Two-electron density-matrix bounds for BH₃⁻ with B–H1 at 2.1 Å, (7e, 7o)

The model geometry is C3v, with these bond lengths in Å: each B–H 1.23. Angle: H1–B–H2 119°. From there B–H1 is set to 2.1 Å, the pieces moving rigidly. H is the Coulomb Hamiltonian of 7 electrons in the 7 natural orbitals of a ²A′ CASSCF/6-31G solution, with 1 inner orbital (1 a′) kept full. This finite model is defined by its integrals in double precision, and its lower bounds say nothing about the continuum.

Orbitals (Cs labels; main atomic weights):
1 (a′): σ(B–H2, B–H3); H2/H3 1s 52%, B 2s 39%
2 (a″): σ(B–H2, B–H3); H2/H3 1s 54%, B 2p 46%
3 (a′): σ(B–H1); H1 1s 65%, B 2p 25%
4 (a′): B 2p
5 (a′): σ*(B–H1); B 2p 41%, H1 1s 34%
6 (a′): σ*(B–H2, B–H3); H2/H3 1s 45%, B 2s 28%
7 (a″): σ*(B–H2, B–H3); B 2p 53%, H2/H3 1s 46%

The determinant Φ with occupations |2221000⟩ and unpaired spins up lies at −26.2288 hartree. E is H's lowest doublet eigenvalue, in millihartree (mEh) from there, and −E will be called the correlation energy. How closely does each positivity condition bound E, and what does it forbid?

Energy bounds are rounded outwards (lower ones down, upper ones up). The gaps and percentages that follow come from the printed numbers, and are rounded down where marked ≥.

⟨H⟩ is linear in the one- and two-electron density matrices (the moments), so its minimum under conditions that every state obeys is a lower bound, here certified in interval arithmetic. The minimizing moments are called the optimum. With annihilators a, occupations n = a†a and their total N, ⟨B†B⟩ ≥ 0 for any linear combination B of monomials aa (D), a†a† (Q) or a†a (G). For aaa (T1) or a†aa (T2), the three-electron terms cancel in ⟨B†B + BB†⟩ ≥ 0. With S_z = S = 1/2, the sum rules are ⟨X(N↑ − 4)⟩ = ⟨X(N↓ − 3)⟩ = ⟨XS₊⟩ = 0 for X = 1 or a†a. They fix 6 ↑↑, 12 ↑↓ and 3 ↓↓ electron pairs, and 3, 12 and 6 hole pairs. The 923 distinct moments fill blocks of these sizes.
operators | A′ | A″
D, Q, ΔS_z = 0 | 29 | 20
D, Q, ΔS_z = ±1 | 11 | 10
G, ΔS_z = 0 | 58 | 40
G, ΔS_z = ±1 | 29 | 20
T1, ΔS_z = ±1/2 | 75 | 72
T1, ΔS_z = ±3/2 | 15 | 20
T2, ΔS_z = ±1/2 | 260 | 230
T2, ΔS_z = ±3/2 | 75 | 72

H couples Φ by V = 131 mEh to a function with occupations |2201200⟩ that lies Δ = 589 above it, so those two alone reach about Δ/2 − √(V² + Δ²/4) = −28. Full CI (404 ²A′ functions) gives a state Ψ with the leading weights |2221000⟩ 0.916, |2201200⟩ 0.042, |2211100⟩ 0.012, |1121011⟩ 0.0054, |2021002⟩ 0.0032, |0221020⟩ 0.0027 and occupations 1.978, 1.975, 1.895, 1.000, 0.110, 0.023, 0.019. Ψ proves E ≤ −66.9737 and is numerically exact, so a lower bound's gap to that is its own slack. Among cheaper upper bounds, CISD (89 functions) gives −63.9, CISDT (239 functions) gives −65.07 and CISDTQ (361 functions) gives −66.946, with excitations counted by orbital occupations.

In the ladder, Pauli caps each spin orbital at one electron. An eigenvalue is the least value of a condition's mean square over B with coefficients of norm 1, and the last column has those below −10⁻⁵ of the next two conditions, at each optimum.
conditions | E ≥ | gap | gap over −E | seconds | eigenvalues
D | −2187 | 2120.0263 | 3165% | 0.8 | Q −2.4, G −8.7
D+Pauli | −1503 | 1436.0263 | 2144% | 0.7 | Q −1.0, G −3.1
DQ | −136.6 | 69.6263 | 104% | 0.8 | G −0.37, T1 −0.094
DG | −80.44 | 13.4663 | 20% | 1.0 | Q −0.030, T1 −0.031
DQG | −77.09 | 10.1163 | 15% | 1.0 | T1 −0.0092, T2 −0.013
DQG+T1 | −68.901 | 1.9273 | 2.9% | 1.9 | T2 −0.0017
DQG+T2 | −67.0922 | 0.1185 | 0.18% | 11 | T1 −0.00001
DQG+T1+T2 | −67.0919 | 0.1182 | 0.18% | 12 | –

D alone lets orbital 2 [σ(B–H2, B–H3)] hold 3.43 electrons, and Pauli closes 32% of the D gap.

The D+Pauli optimum violates Q, for example on orbitals 1, 2 [σ(B–H2, B–H3)]. Take B₁ = a†₂↑a†₂↓ and B₂ = a†₁↑a†₁↓.
rounded mean of | Ψ | D+Pauli
B₁†B₁ = (1−n₂↑)(1−n₂↓) = 1 − n₂↑ − n₂↓ + n₂↑n₂↓ | 0.007 | 0.204
B₂†B₂ = (1−n₁↑)(1−n₁↓) = 1 − n₁↑ − n₁↓ + n₁↑n₁↓ | 0.004 | −0.248
B₁†B₂ = a₂↓a₂↑a†₁↑a†₁↓ = a†₁↑a†₁↓a₂↓a₂↑ | 0.005 | −0.934
The last column's −0.248 for B₂ is already impossible, and the cross term makes it worse. For B = B₁ + B₂, ⟨B†B⟩ = 0.204 − 0.248 − 2×0.934 = −1.912, against 0.021 in Ψ. In all, Q closes 95% of the D+Pauli gap. Imposing this 2×2 block alone gives E ≥ −1267, or 17% of the gain from Q. All of Q on these 2 orbitals gives E ≥ −980, or 38% of that gain.

The DQ optimum violates G, for example on orbitals 2 [σ(B–H2, B–H3)], 3 [σ(B–H1)], 5 [σ*(B–H1)] and 7 [σ*(B–H2, B–H3)]. Take B₁ = a†₅↑a₃↑, B₂ = a†₃↓a₅↓ and B₃ = a†₂↑a₇↑.
rounded mean of | Ψ | DQ
B₁†B₁ = n₃↑(1−n₅↑) = n₃↑ − n₃↑n₅↑ | 0.939 | 0.917
B₂†B₂ = (1−n₃↓)n₅↓ = n₅↓ − n₃↓n₅↓ | 0.047 | 0.054
B₃†B₃ = (1−n₂↑)n₇↑ = n₇↑ − n₂↑n₇↑ | 0.007 | 0.028
B₁†B₂ = a†₃↑a₅↑a†₃↓a₅↓ = a†₃↑a†₃↓a₅↓a₅↑ | −0.201 | −0.234
B₁†B₃ = a†₃↑a₅↑a†₂↑a₇↑ = −a†₂↑a†₃↑a₇↑a₅↑ | −0.005 | −0.146
B₂†B₃ = a†₅↓a₃↓a†₂↑a₇↑ = −a†₂↑a†₅↓a₇↑a₃↓ | 0.001 | −0.008
For B = B₁ + 2B₂ + 2B₃, the last column gives ⟨B†B⟩ = 0.917 + 4×0.054 + 4×0.028 − 4×0.234 − 4×0.146 − 8×0.008 = −0.339, against 0.339 in Ψ. In all, G closes 85% of the DQ gap. Imposing this 3×3 block alone gives E ≥ −134.9, or 2.9% of the gain from G. All of G on these 4 orbitals gives E ≥ −124.6, or 20% of that gain.

The DG optimum violates Q, for example on orbitals 3 [σ(B–H1)] and 5 [σ*(B–H1)]. Take B₁ = a†₅↑a†₅↓ and B₂ = a†₃↑a†₃↓.
rounded mean of | Ψ | DG
B₁†B₁ = (1−n₅↑)(1−n₅↓) = 1 − n₅↑ − n₅↓ + n₅↑n₅↓ | 0.935 | 0.923
B₂†B₂ = (1−n₃↑)(1−n₃↓) = 1 − n₃↑ − n₃↓ + n₃↑n₃↓ | 0.045 | 0.041
B₁†B₂ = a₅↓a₅↑a†₃↑a†₃↓ = a†₃↑a†₃↓a₅↓a₅↑ | −0.201 | −0.208
In the last column the cross term's size exceeds the Cauchy–Schwarz limit √(0.923×0.041) = 0.195. For B = B₁ + 4B₂, ⟨B†B⟩ = 0.923 + 16×0.041 − 8×0.208 = −0.085, against 0.047 in Ψ. In all, Q closes 25% of the DG gap. Imposing this 2×2 block alone gives E ≥ −80.26, or 5.4% of the gain from Q. All of Q on these 2 orbitals gives E ≥ −79.92, or 16% of that gain.

The DQG optimum violates T1, for example on orbitals 3 [σ(B–H1)], 5 [σ*(B–H1)] and 7 [σ*(B–H2, B–H3)]. Take B₁ = a₇↑a₃↓a₃↑ and B₂ = a₇↑a₅↑a₃↓ (braces are anticommutators).
rounded mean of | Ψ | DQG
{B₁†, B₁} = n₃↑n₃↓n₇↑ + (1−n₃↑)(1−n₃↓)(1−n₇↑) = 1 − n₃↑ − n₃↓ − n₇↑ + n₃↑n₃↓ + n₃↑n₇↑ + n₃↓n₇↑ | 0.0534 | 0.0499
{B₂†, B₂} = n₃↓n₅↑n₇↑ + (1−n₃↓)(1−n₅↑)(1−n₇↑) | 0.0030 | 0.0002
{B₁†, B₂} = −[n₃↓n₇↑ − (1−n₃↓)(1−n₇↑)]a†₃↑a₅↑ = (1 − n₃↓ − n₇↑)a†₃↑a₅↑ | −0.0091 | −0.0109
In the last column the cross term's size exceeds the Cauchy–Schwarz limit √(0.0499×0.0002) = 0.0032. For B = B₁ + 3B₂, ⟨B†B + BB†⟩ = 0.0499 + 9×0.0002 − 6×0.0109 = −0.0137, against 0.0258 in Ψ. In all, T1 closes 81% of the DQG gap. Imposing this 2×2 block alone gives E ≥ −77.06, or 0.4% of the gain from T1. All of T1 on these 3 orbitals gives E ≥ −77.06, or 0.4% of that gain.

The DQG optimum violates T2, for example on orbitals 1, 2 [σ(B–H2, B–H3)] and 6 [σ*(B–H2, B–H3)]. Take B₁ = a†₆↓a₂↓a₁↓ and B₂ = a†₂↑a₆↑a₁↓.
rounded mean of | Ψ | DQG
{B₁†, B₁} = n₁↓n₂↓(1−n₆↓) + (1−n₁↓)(1−n₂↓)n₆↓ = n₆↓ + n₁↓n₂↓ − n₁↓n₆↓ − n₂↓n₆↓ | 0.9747 | 0.9836
{B₂†, B₂} = n₁↓(1−n₂↑)n₆↑ + (1−n₁↓)n₂↑(1−n₆↑) | 0.0061 | 0.0020
{B₁†, B₂} = [n₁↓ + (1−n₁↓)]a†₂↑a†₂↓a₆↓a₆↑ = a†₂↑a†₂↓a₆↓a₆↑ | −0.0496 | −0.0623
In the last column the cross term's size exceeds the Cauchy–Schwarz limit √(0.9836×0.0020) = 0.0444. For B = B₁ + 11B₂, ⟨B†B + BB†⟩ = 0.9836 + 121×0.0020 − 22×0.0623 = −0.1450, against 0.6216 in Ψ. In all, T2 closes 99% of the DQG gap. Imposing this 2×2 block alone gives E ≥ −77.04, or 0.5% of the gain from T2. All of T2 on these 3 orbitals gives E ≥ −77.01, or 0.8% of that gain.

T2 closes 94% of the DQG+T1 gap. Its eigenvalue −0.0017 at that optimum belongs to B = 0.41 a†₁↓a₂↓a₂↑ + 0.36 a†₄↓a₆↓a₄↑ − 0.31 n₆↑a₁↑ − 0.28 n₇↑a₁↑ − 0.24 a†₇↑a₆↑a₂↑ + …

The optima's moments, here and above, are uncertified. In this selection, n with no arrow counts both spins, and S is an orbital's spin.
rounded mean of | Ψ | DQG+T1+T2 | DQG+T1 | DQG | DQ
n₁ | 1.978 | 1.978 | 1.977 | 1.972 | 1.941
n₂ | 1.975 | 1.975 | 1.972 | 1.970 | 1.932
n₃ | 1.895 | 1.894 | 1.892 | 1.887 | 1.864
n₄ | 1.000 | 1.000 | 1.000 | 1.000 | 1.011
n₅ | 0.110 | 0.110 | 0.114 | 0.118 | 0.138
n₆ | 0.023 | 0.023 | 0.024 | 0.029 | 0.058
n₇ | 0.019 | 0.019 | 0.020 | 0.025 | 0.056
a†₅↑a†₅↓a₃↓a₃↑ | −0.201 | −0.201 | −0.202 | −0.205 | −0.234
a†₇↑a†₇↓a₂↓a₂↑ | −0.058 | −0.059 | −0.059 | −0.067 | −0.161
a†₆↑a†₆↓a₁↓a₁↑ | −0.054 | −0.054 | −0.057 | −0.076 | −0.135
S₄·S₅ | −0.007 | −0.007 | −0.007 | −0.007 | 0.006
S₃·S₄ | −0.006 | −0.007 | −0.007 | −0.009 | −0.006

So −67.0919 ≤ E ≤ −66.9737. CISD provably holds at least 63.9/77.09 ≥ 82.8% of the correlation energy by DQG, and 63.9/67.0919 ≥ 95.2% by DQG+T1+T2.